Bounds on ground-state correlations in the Hubbard model on the stub chain at n = 1

Spin-½ electrons move on an infinite one-dimensional lattice with sites A, B and C in each cell. Each cell's bonds, with the far end's cell offset in brackets, are of two types:
  α (backbone): A–B, B–A(1), with t = 1
  β (stubs): A–C, with t = 1.5
Coordination numbers are 3 for A, 2 for B, and 1 for C.

  H = −Σ_bonds t T_ij + Σ_sites (U/2) q_i²,

with T_ij = Σ_σ (c†_iσ c_jσ + h.c.) and q_i = n_i − 1. Here U = 4. There is n = 1 electron per site, and e is the ground-state energy per site. What can be proved about ⟨q(A0)²⟩ and ⟨S(A0)·S(B0)⟩, with S_i the spin at i, and about other local means, in any ground state averaged over the translations and point symmetries of H? Sites are named by position, so B1 is site B of cell 1.

Bounds and proved ranges are rounded outwards (lower ends down, upper ends up). Percentages and ratios come from the printed numbers.

Averaging also over spin rotations and the particle–hole symmetry changes none of the means bounded here. The state's expectation values (moments) have the given density, and obey four more kinds of constraint. Minimizing and maximizing a mean over all symmetric moments that do so is a semidefinite program, whose dual certifies the range.

Positivity: ⟨O†O⟩ ≥ 0 for every O on one bond, and for all linear combinations of the following. Operators are taken from windows: those of radius 0 to 4, counted in bonds, around the site B0 hold 1, 3, 7, 9 and 13 sites. The largest supplies c_i; b_i. That of radius 3 supplies S_i; {n_i, n_i²}; c_i c_i; c†_i c_j; c_i c_j; q_i c_j; S_i c_j; c†_i c_j c_j; S_i S_j. Here a pair i, j is a bond; b_iσ = (2n_i,−σ − 1)c_iσ. Adjoints and all spin components are included. Positivity is also imposed for all O on the sites B0 A1 B1 C1. These involve 750 moments and give e ≥ −0.74525.

Energy: a ground state lies below every trial state. Uncorrelated sites, filled at random so as to minimize just the on-site terms, have energy 0. A Hartree–Fock state (local spins up to 0.41, a net spin of 0.17 per site) gives e ≤ −0.63831. Matrix-product states of bond dimension 16 and 40 give e ≤ −0.73532 and −0.73535, the last with Sᶻ = 1/2 per cell. So the moments' energy is held below −0.73535.

Stationarity: ⟨[H, O]⟩ = 0 for every number-conserving O. A search among O of low degree gave 30 independent equations with no new moments, raising the bound to −0.74279. Of four simple examples, the three most violated without stationarity follow. We write P_ij = c†_i↑ c†_i↓ c_j↓ c_j↑ + h.c., X_ij = Σ_σ (c†_iσ c_jσ + h.c.)(n_i,−σ − ½), Y_ij = Σ_σ (c†_iσ c_jσ + h.c.)(n_i,−σ − n_j,−σ)², S_ij = ½ c†_i σ c_j + h.c. (σ being the Pauli matrices) and R_kij = c†_k↑ c†_k↓ (c_i↓ c_j↑ + c_j↓ c_i↑) + h.c.
O = Σ_σ (n_i,−σ − ½) c†_iσ c_jσ − h.c., with i = A0, j = C0, gives after merging equivalent terms
  −1.5 + 3⟨q(A0)²⟩ − 1.5⟨q(A0) q(C0)⟩ + 6⟨S(A0)·S(C0)⟩ + 3⟨P(A0,C0)⟩ + 2⟨Y(A0,C0)⟩ − ⟨q(A0) T(B0,C0)⟩ + 4⟨S(A0)·S(B0,C0)⟩ + 2⟨R(A0,B0,C0)⟩ = 0.
From the best trial state's unrounded means these terms are about −1.50, 0.85, 0.26, −2.58, 0.52, 2.58, 0.19, −0.70 and 0.38, which cancel to two decimals. Without stationarity, the moments found at the lowest and highest ⟨q(A0)²⟩ make it −0.82 and 0.68.
O = Σ_σ (n_i,−σ − ½) c†_iσ c_jσ − h.c., with i = C0, j = A0, gives after merging equivalent terms
  −1.5 + 3⟨q(C0)²⟩ − 1.5⟨q(A0) q(C0)⟩ + 6⟨S(A0)·S(C0)⟩ + 3⟨P(A0,C0)⟩ + 2⟨Y(A0,C0)⟩ + 2⟨X(C0,B0)⟩ = 0.
From the best trial state's unrounded means these terms are about −1.50, 0.62, 0.26, −2.58, 0.52, 2.58 and 0.10, which cancel to two decimals. Without stationarity, the moments found at the lowest and highest ⟨q(A0)²⟩ make it −0.62 and 0.57.
O = Σ_σ (n_i,−σ − ½) c†_iσ c_jσ − h.c., with i = A1, j = B1, gives after merging equivalent terms
  −1 + 2⟨q(A1)²⟩ − ⟨q(A1) q(B1)⟩ + 4⟨S(A1)·S(B1)⟩ + 2⟨P(A1,B1)⟩ + 2⟨Y(A1,B1)⟩ + ⟨X(A1,A2)⟩ − 0.75⟨q(A1) T(B1,C1)⟩ + 3⟨S(A1)·S(B1,C1)⟩ + 1.5⟨R(A1,B1,C1)⟩ − 0.5⟨q(A1) T(B0,B1)⟩ + 2⟨S(A1)·S(B0,B1)⟩ + ⟨R(A1,B0,B1)⟩ = 0.
From the best trial state's unrounded means these terms are about −1.00000, 0.56658, 0.05017, −0.62056, 0.10034, 1.02110, 0.01471, 0.14412, −0.52674, 0.28824, 0.05201, −0.19398 and 0.10401, which cancel to five decimals. Without stationarity, the moments found at the lowest and highest ⟨q(A0)²⟩ make it −0.53 and 0.29.

Stability: the state is a ground state of H − μN for some chemical potential μ, so ⟨O†[H − μN, O]⟩ ≥ 0. This is imposed for linear combinations of one-site operators from the window of radius 3. Particle–hole symmetry allows μ = 0, so they may add or remove particles. For Hermitian O it is the sum rule ⟨[O, [H, O]]⟩ ≥ 0:
  O = q(A0) gives 2⟨T(A0,B0)⟩ + 1.5⟨T(A0,C0)⟩ ≥ 0.

The table has the proved ranges as constraints are added, and then as some are weakened again.
constraints | ⟨q(A0)²⟩ | ⟨S(A0)·S(B0)⟩ | seconds
single bonds and energy | 0.0299 to 0.7058 | −0.728 to 0.129 | <0.1
positivity and energy | 0.2258 to 0.3363 | −0.233 to −0.093 | 2
+ stationarity | 0.2747 to 0.2985 | −0.206 to −0.097 | 2
+ stability | 0.2747 to 0.2985 | −0.206 to −0.097 | 3
all four, with the mean-field ceiling −0.63831 | 0.2324 to 0.3552 | −0.315 to 0.036 | 3
no energy ceiling | 0.0456 to 0.3673 | −0.371 to 0.185 | 3
no energy ceiling and no stability | 0.0000 to 1.0000 | −0.387 to 0.250 | 2
For ⟨q(A0)²⟩, stationarity narrows the range by 78%. With no ceiling it is 14 times as wide, and there stability cuts 68% of the range. For ⟨S(A0)·S(B0)⟩, stationarity narrows the range by 22%. With no ceiling it is 5.1 times as wide, and there stability cuts 13% of the range.

With all constraints, the proved ranges are these, beside uncertified values.
mean | bonds apart | proved range | best trial state | mean field
⟨q(A0)²⟩ | 0 | 0.2747 to 0.2985 | 0.2833 | 0.3488
⟨q(B0)²⟩ | 0 | 0.120 to 0.164 | 0.138 | 0.169
⟨q(C0)²⟩ | 0 | 0.188 to 0.220 | 0.207 | 0.229
⟨T(A0,C0)⟩ | 1 | 1.295 to 1.485 | 1.411 | 1.275
⟨T(A0,B0)⟩ | 1 | 0.609 to 0.769 | 0.673 | 0.748
⟨S(A0)·S(B0)⟩ | 1 | −0.206 to −0.097 | −0.155 | −0.164
⟨S(A0)·S(C0)⟩ | 1 | −0.468 to −0.374 | −0.430 | −0.254
⟨S(A0)·S(A1)⟩ | 2 | −0.089 to 0.125 | 0.023 | 0.076
⟨S(B0)·S(C0)⟩ | 2 | 0.076 to 0.159 | 0.129 | 0.152
⟨S(B0)·S(B1)⟩ | 2 | −0.009 to 0.204 | 0.165 | 0.166
⟨q(A0) q(B0)⟩ | 1 | −0.065 to −0.041 | −0.050 | −0.070
⟨q(A0) q(C0)⟩ | 1 | −0.185 to −0.154 | −0.173 | −0.203
⟨q(B0) q(C0)⟩ | 2 | −0.021 to −0.004 | −0.013 | −0.011
⟨q(B0) q(B1)⟩ | 2 | −0.033 to 0.023 | −0.004 | −0.003
⟨P(A0,B0)⟩ | 1 | 0.042 to 0.064 | 0.050 | 0.070
⟨P(A0,C0)⟩ | 1 | 0.154 to 0.185 | 0.173 | 0.203

The sign of the spin correlation is antiferromagnetic for ⟨S(A0)·S(B0)⟩ and ⟨S(A0)·S(C0)⟩, and ferromagnetic for ⟨S(B0)·S(C0)⟩, and left open for ⟨S(A0)·S(A1)⟩ and ⟨S(B0)·S(B1)⟩. The ranges prove, for instance, ⟨q(A0)²⟩ > ⟨q(B0)²⟩, ⟨q(A0)²⟩ > ⟨q(C0)²⟩, ⟨q(C0)²⟩ > ⟨q(B0)²⟩ and ⟨T(A0,C0)⟩ > ⟨T(A0,B0)⟩. They exclude the mean-field value of 9 of these means. The energy itself is known to 1.0% of the 0.73535 gained over the uncorrelated sites: −0.74279 ≤ e ≤ −0.73535.